Bosons with attraction between neighbours on the dimerized chain at filling 1

Each site of the infinite dimerized chain (odd and even bonds alternate) holds any number of bosons, n = b†b. A site has 1 odd bond and 1 even bond.
H = −Σ_odd K_ij − ½ Σ_even K_ij − ¼ Σ_odd n_i n_j − (1/8) Σ_even n_i n_j + Σ u_i, with K_ij = b_i†b_j + h.c. and u = ¾n(n − 1).
Bound e, the lowest energy per site at mean density ⟨n⟩ = 1.

Bounds and percentage ranges are rounded outwards (lower ends down, upper ends up). Gaps and other percentages come from the printed numbers.

Anderson's bound writes H as a sum of overlapping cluster Hamiltonians h, each at least its lowest level. A chemical potential handles the density: replacing u by v = u + n shifts e by 1. Each h conserves N = Σ n, so small N can be diagonalized (levels at or near the minimum are rounded down, to certified floors). For the tail of large N, h is bounded by a sum of one-site floors, since ±K_ij ≤ n_i + n_j, and 2n_i n_j ≤ n_i² + n_j².
An odd bond has h = −K₁₂ − ¼n₁n₂ + (2/3)(v₁ + v₂). On |1, 1⟩, |2, 0⟩ (symmetrized) it is [13/12, −2; −2, 7/3]. For N = 0…3 the lowest levels are 0, −0.333, −0.3871, −0.089. For whole n the floor is 0.375n² − (5/6)n ≥ 0.3n − 23/30 on each end, so h ≥ 0.3N − 23/15, which is at least −0.3334 from N = 4 on.
An even bond has 1/2 times the h of an odd bond.
So e ≥ −1 + 1/2 × (−0.3871) + 1/2 × (−0.1936) ≥ −1.291.

For the star of bonds around a site, let h be 0.61u + 0.34n at the centre, plus 0.33u + 0.29n − 0.5K − 0.125n n_centre for its odd neighbour, plus 0.06u + 0.25n − 0.25K − 0.0625n n_centre for its even neighbour. For N = 0…5 the lowest levels are 0, −0.249, −0.3518, −0.3512, −0.281, −0.149, and none is below 0.043 from there to N = 9. For whole n the floor is 0.36375n² − 0.8675n ≥ 0.14n − 0.64375 on the centre, 0.185n² − 0.4575n ≥ 0.14n − 0.455 on one tip and 0.01375n² − 0.045n ≥ 0.14n − 0.62125 on one tip, so h ≥ 0.14N − 1.72, which is at least −0.32 from N = 10 on. The stars add up to H with u replaced by u + 0.88n, so e ≥ −0.88 − 0.3518 ≥ −1.232.

Trial states bound e from above. The best Gutzwiller product of one-site states that was found has probabilities P(0), P(1), … ≈ 0.262, 0.506, 0.202, 0.028, 0.002, <0.001, … with |⟨b⟩| = 0.96. From its unrounded amplitudes, on-site energy 0.4427, neighbours' interaction −0.1875 and hopping −1.383 give e ≤ −1.127. Products of clusters of 2 sites, holding all the odd bonds, give −1.150. Matrix-product states of bond dimension 2, 4, 8 and 12 give −1.167, −1.173, −1.174 and −1.174.

In the table, a cluster's bonds first have equal weights within a class, each with its share of its ends. Then each u, n, K_ij and n_i n_j gets its own weight. The chemical potential is optimized for every entry. Sectors up to the listed N are certified one by one, on symmetric states, which hold the lowest level by Perron–Frobenius. An asterisk means that the tail's floor is reached, so a higher N could do better. Reweighting the 7 consecutive sites stalled, so that entry repeats the equal weights' bound. Gaps from the reweighted bounds to −1.174 are relative to T = 1.39, the size of the hopping energy in the matrix-product state.
clusters | sites | N ≤ | states in the largest sector | e ≥ (equal) | e ≥ (reweighted) | gap | seconds
bonds | 2, 2 | 24 | 13 | −1.291 | −1.291 | 8.4% | 0.3
stars | 3 | 10 | 66 | −1.234 | −1.232 | 4.2% | 0.7
4 consecutive sites | 4, 4 | 10 | 146 | −1.214 | −1.209 | 2.5% | 1
5 consecutive sites | 5 | 21 | 12650 | −1.203 | −1.197* | 1.7% | 12
6 consecutive sites | 6, 6 | 25 | 71253 | −1.197 | −1.191 | 1.2% | 99
7 consecutive sites | 7 | 17 | 100947 | −1.193 | −1.193 | 1.4% | 130

Once averaged over the lattice's symmetries, a state has the same ⟨n⟩, ⟨u⟩ and ⟨K⟩ throughout each class, and reweighting exploits that. The optimum of the equally weighted 6 consecutive sites has these uncertified averages:
part | averages | its best share of the class's u or K
α: 2 sites of degree 1 | ⟨n⟩ = 1.01, ⟨u⟩ = 0.336 | 0.05
β: 2 sites of degree 2 | ⟨n⟩ = 1.00, ⟨u⟩ = 0.355 | 0.16
γ: 2 sites of degree 2 | ⟨n⟩ = 0.99, ⟨u⟩ = 0.354 | 0.31
2 odd bonds α–β | ⟨K⟩ = 1.91 | 0.22
2 even bonds β–γ | ⟨K⟩ = 1.77 | 0.49
1 odd bond γ–γ | ⟨K⟩ = 1.86 | 0.33
δ: 2 sites of degree 1 | ⟨n⟩ = 0.99, ⟨u⟩ = 0.328 | 0.02
ε: 2 sites of degree 2 | ⟨n⟩ = 1.01, ⟨u⟩ = 0.372 | 0.18
ζ: 2 sites of degree 2 | ⟨n⟩ = 1.00, ⟨u⟩ = 0.371 | 0.28
2 even bonds δ–ε | ⟨K⟩ = 1.86 | 0.18
2 odd bonds ε–ζ | ⟨K⟩ = 1.89 | 0.45
1 even bond ζ–ζ | ⟨K⟩ = 1.79 | 0.33
After reweighting, ⟨u⟩ = 0.366 on sites, ⟨K⟩ = 1.89 on odd bonds and ⟨K⟩ = 1.81 on even bonds. Leaving the weights of n, of u or of the bonds unoptimized gives −1.191, −1.193 or −1.196. With all weights free, also making equivalent sites agree on every P(n) up to n = 4 adds nothing visible. Thus −1.191 ≤ e ≤ −1.174, and the Gutzwiller bound is too high by 3.3% to 4.7% of T.

With the hopping scaled by s, using reweighted 4 consecutive sites:
s | e ≥ | Gutzwiller e ≤ | its largest |⟨b⟩|
1/4 | −0.282 (limited by the tail) | −0.218 | 0.67
1/2 | −0.540 (limited by the tail) | −0.470 | 0.89
3/4 | −0.864 | −0.788 | 0.94
5/4 | −1.565 (limited by the tail) | −1.477 | 0.97
3/2 | −1.926 | −1.834 | 0.98
2 | −2.656 | −2.557 | 0.99
As e is concave in s, the true hopping energy at s = 1 is at least (−2.656 + 1.174)/1 = −1.482 and at most (−1.174 + 0.54)/0.5 = −1.268.